Weighted clusters for the spin-1 XXZ model on a bond-depleted face-centred cubic lattice, J = (0.8, 1, 1, 0.4), Δ = 0.5

Spins 1 sit on an infinite face-centred cubic lattice with 1/6 of its bonds removed. Its 3D cell has three sites (A, B1, B2), and B1(0,0,−1) is B1 shifted by (0,0,−1) cells. Each cell's 15 bonds form four symmetry classes:
class 1, J₁ = 0.8: A–B1(0,0,−1), A–B1(−1,0,−1), A–B1(0,−1,−1), A–B1(−1,−1,−1), A–B2, A–B2(1,0,0), A–B2(0,1,0), A–B2(1,1,0) (making sheets)
class 2, J₂ = 1: B1–B2, B1–B2(1,0,0), B1–B2(0,1,0), B1–B2(1,1,0) (making sheets)
class 3, J₃ = 1: A–A(1,0,0) (making chains)
class 4, J₄ = 0.4: A–B1, A–B2(0,0,−1) (making three-site paths)
H = Σ J (SˣᵢSˣⱼ + SʸᵢSʸⱼ + Δ SᶻᵢSᶻⱼ) counts each bond once, with Δ = 0.5 and ħ = 1. Bound the ground-state energy per site, e.

Bounds are rounded outwards (lower ones down, upper ones up), and the levels in the term-by-term sum down. Unless stated otherwise, gaps and percentages come from the printed numbers.

Let t₁, t₂, t₃, t₄ be the means of ⟨SˣSˣ + SʸSʸ⟩ over each class and z₁, z₂, z₃, z₄ those of ⟨SᶻSᶻ⟩ over each class. Then e = (32/15)t₁ + (4/3)t₂ + (1/3)t₃ + (4/15)t₄ + (16/15)z₁ + (2/3)z₂ + (1/6)z₃ + (2/15)z₄. One bond splits by its total Sᶻ, with levels −0.2 ± √1.32, −0.4, −0.8, 0.8, 0.4 in class 1; −0.25 ± √2.0625, −0.5, −1, 1, 0.5 in classes 2 and 3; −0.1 ± √0.33, −0.2, −0.4, 0.4, 0.2 in class 4. Term by term, e ≥ −(8/3) × 1.349 − (5/3) × 1.6862 − (2/3) × 0.6745 > −6.8574.

Any state bounds e from above. These repeat a unit along the given cell vectors, perhaps with commuting or disjoint gates on top, so that interval arithmetic can evaluate them on the infinite lattice.
optimized unit | repeated by | e ≤
six unentangled spins | (1,1,2) (1,0,0) (0,1,0) | −2.8666
six spins with 30 commuting gates exp(−iθSᶻSᶻ), one a bond, in local axes | (1,1,2) (1,0,0) (0,1,0) | −3.0113
two 10-site and one 4-site cluster | (2,1,0) (2,−1,0) (1,1,2) | −2.9266
two 10-site and one 4-site cluster joined by eight 3-site gates | (2,1,0) (2,−1,0) (1,1,2) | −2.9552

For Anderson's cluster bound, spread one cell's total couplings, 6.4 for t₁, 4 for t₂, 1 for t₃, 0.8 for t₄, 3.2 for z₁, 2 for z₂, 0.5 for z₃ and 0.4 for z₄, over the matching terms in a cluster, to make an operator W. Averaged over its symmetry copies, ⟨W⟩ = 3e in the ground state, so e ≥ λ/3 for its lowest eigenvalue λ. The weights can be tuned, and other terms added with weights that cancel over equivalent places, since neither changes that average. These are five of 33 clusters tried with tuned weights, each the best trade-off of bound and simplicity in its size range, except IV, picked as a weaker contrast:
I, a triangle with two of its 22 neighbours: A, A(1,0,0), B2(1,0,0), B1, B1(1,0,0)
II, a triangle with three of its 22 neighbours: A, A(1,0,0), B2(1,0,0), A(1,0,1), B1, B1(1,0,0)
III, B1 with six of its nine neighbours: B1, A, B2, A(0,0,1), A(1,0,1), B2(1,0,0), B2(0,1,0)
IV, a square with three of its 24 neighbours: A, B2, B1(−1,0,0), B2(0,1,0), A(−1,0,0), B1, B2(0,0,−1)
V, a triangle with six of its 19 neighbours: A, B1, B2, B2(0,1,0), A(−1,0,0), B1(−1,0,0), A(0,0,1), B2(1,0,0), A(1,0,1)

The table has certified lower bounds on e, with the number of free weights in brackets. The gap is from a row's best bound to the best trial state's energy, relative to that energy's magnitude, 3.0113.
cluster | sites | bonds by class | equal weights | tuned weights | added one- and two-site terms | added three-site terms | gap | seconds
I | 5 | 2+2+1+2 | −3.5011 | none free | −3.4852 (1) | none free | 16% | 0.4
II | 6 | 4+2+1+3 | −3.6876 | −3.4530 (4) | −3.4442 (8) | −3.4439 (22) | 14% | 2
III | 7 | 5+3+1+3 | −3.6737 | −3.3851 (16) | −3.3671 (35) | −3.3665 (128) | 12% | 19
IV | 7 | 4+4+1+3 | −3.6211 | −3.4115 (8) | −3.3917 (22) | −3.3915 (82) | 13% | 4
V | 9 | 8+5+2+4 | −3.4056 | −3.3251 (30) | −3.2983 (73) | not run | 9.5% | 61
On V, tuned weights close 20% of the gap from −3.4056 and added one- and two-site terms 6.8%.

Number the sites of IV from 1 to 7. Each row's terms share its weight evenly.
for | terms | equal weight | mean in a ground state of that W | tuned weight
t₁ | 1–2, 1–4 | 3.2 | −1.075 | 3.64
t₁ | 2–5, 4–5 | 3.2 | −1.106 | 2.76
t₂ | 2–3, 3–4 | 2 | −1.057 | 2.11
t₂ | 2–6, 4–6 | 2 | −1.060 | 1.89
t₃ | 1–5 | 1 | 0.943 | 1
t₄ | 1–6 | 4/15 | 0.995 | 0.94
t₄ | 1–7 | 4/15 | −1.047 | −0.96
t₄ | 3–5 | 4/15 | 1.012 | 0.82
z₁ | 1–2, 1–4 | 1.6 | −0.184 | 1.53
z₁ | 2–5, 4–5 | 1.6 | −0.194 | 1.67
z₂ | 2–3, 3–4 | 1 | −0.121 | 0.91
z₂ | 2–6, 4–6 | 1 | −0.120 | 1.09
z₃ | 1–5 | 0.5 | 0.040 | 0.5
z₄ | 1–6 | 2/15 | −0.010 | 0.79
z₄ | 1–7 | 2/15 | −0.135 | −1.19
z₄ | 3–5 | 2/15 | −0.028 | 0.8
Equal weights let t₄ be −1.047 on 1–7 but 1.012 on the equivalent 3–5. Tuning gives these two terms the weights −0.96 and 0.82, and both means become 0.970 in a mixture of the tuned W's lowest states. For total Sᶻ = 0, 1, 2, 3, 4, W's lowest levels are −10.2344, −10.2337, −9.9202, −9.1716, −7.1442, and no other sector goes below the least of them. With these rounded weights, interval Cholesky factorization proves W ≥ −10.2345, so e ≥ −3.4115.

That optimum still tells apart operators that the lattice makes equivalent. Added terms equalize the sets (a), (b) and (c) in turn, each the best of up to four tried, using seven of the 14 further free weights.
set | added terms | mean just before its turn | weight
(a) | (Sᶻ₂)², (Sᶻ₄)² | 0.529 | 0.65
(a) | (Sᶻ₃)² | 0.473 | −0.09
(a) | (Sᶻ₆)² | 0.467 | −0.07
(a) | (Sᶻ₇)² | 0.406 | −0.49
(b) | SˣSˣ + SʸSʸ on 1–3 | 1.040 | 0.36
(b) | SˣSˣ + SʸSʸ on 5–6 | 1.046 | 0.66
(b) | SˣSˣ + SʸSʸ on 5–7 | 0.942 | −1.02
(c) | Sᶻ₁Sᶻ₃ | −0.024 | 0.12
(c) | Sᶻ₅Sᶻ₆ | −0.024 | 0.6
(c) | Sᶻ₅Sᶻ₇ | −0.126 | −0.72
The 16 earlier weights are now 2.39, 4.01, 2.04, 1.96, 1, 0.58, −0.7, 0.92, 2.01, 1.19, 0.96, 1.04, 0.5, 0.37, −0.82, 0.85. With this rounding, W ≥ −10.1774, so e ≥ −3.3925, a gain of 0.019. With unrounded weights, the three steps bring 48.4%, 18.5% and 33.1% of the gain. The table's −3.3917 comes from a separate certificate, with all 22 free weights tuned to seven decimals.

The best lower bound is the table's entry for V with added one- and two-site terms, whose certificate isn't printed. So −3.2983 ≤ e ≤ −3.0113, which is 0.1447 to 0.4317 below the unentangled state's −2.8666.
uncertified mean | optimum of cluster V | best trial state | difference × coefficient in e
t₁ | −1.0797 | −1.0072 | 0.1547
t₂ | −0.9912 | −1.0098 | −0.0248
t₃ | 0.9378 | 0.9424 | 0.0015
t₄ | 0.9287 | 0.9628 | 0.0091
z₁ | −0.1677 | −0.0544 | 0.1209
z₂ | −0.0931 | −0.0544 | 0.0258
z₃ | 0.0317 | 0.0328 | 0.0002
z₄ | 0.0161 | 0.0128 | −0.0004
The last column adds up to 0.2870, which is cluster V's gap.

Retuning cluster III, without added terms, at other values of Δ gives these bounds, beside some of its uncertified means:
Δ | e ≥ | z₁ | z₂ | z₃ | z₄
−0.1 | −3.1311 | −0.14 | −0.06 | −0.02 | −0.03
0.1 | −3.2126 | −0.15 | −0.06 | −0.02 | −0.02
0.3 | −3.2972 | −0.16 | −0.06 | −0.02 | −0.01
0.7 | −3.4769 | −0.17 | −0.07 | −0.03 | 0.01
0.9 | −3.5759 | −0.20 | −0.09 | −0.03 | 0.03
1.3 | −4.2294 | −0.82 | −0.78 | 0.78 | 0.77
Used as a trial state at another Δ, the original ground state has energy e + ((32/15)z₁ + (4/3)z₂ + (1/3)z₃ + (4/15)z₄)(Δ − 0.5), which can't be below that row's bound. Since e ≤ −3.0113, Δ = 0.9 gives (32/15)z₁ + (4/3)z₂ + (1/3)z₃ + (4/15)z₄ ≥ (−3.5759 + 3.0113)/0.4 ≥ −1.412 and Δ = −0.1 gives (32/15)z₁ + (4/3)z₂ + (1/3)z₃ + (4/15)z₄ ≤ (−3.1311 + 3.0113)/(−0.6) ≤ 0.200.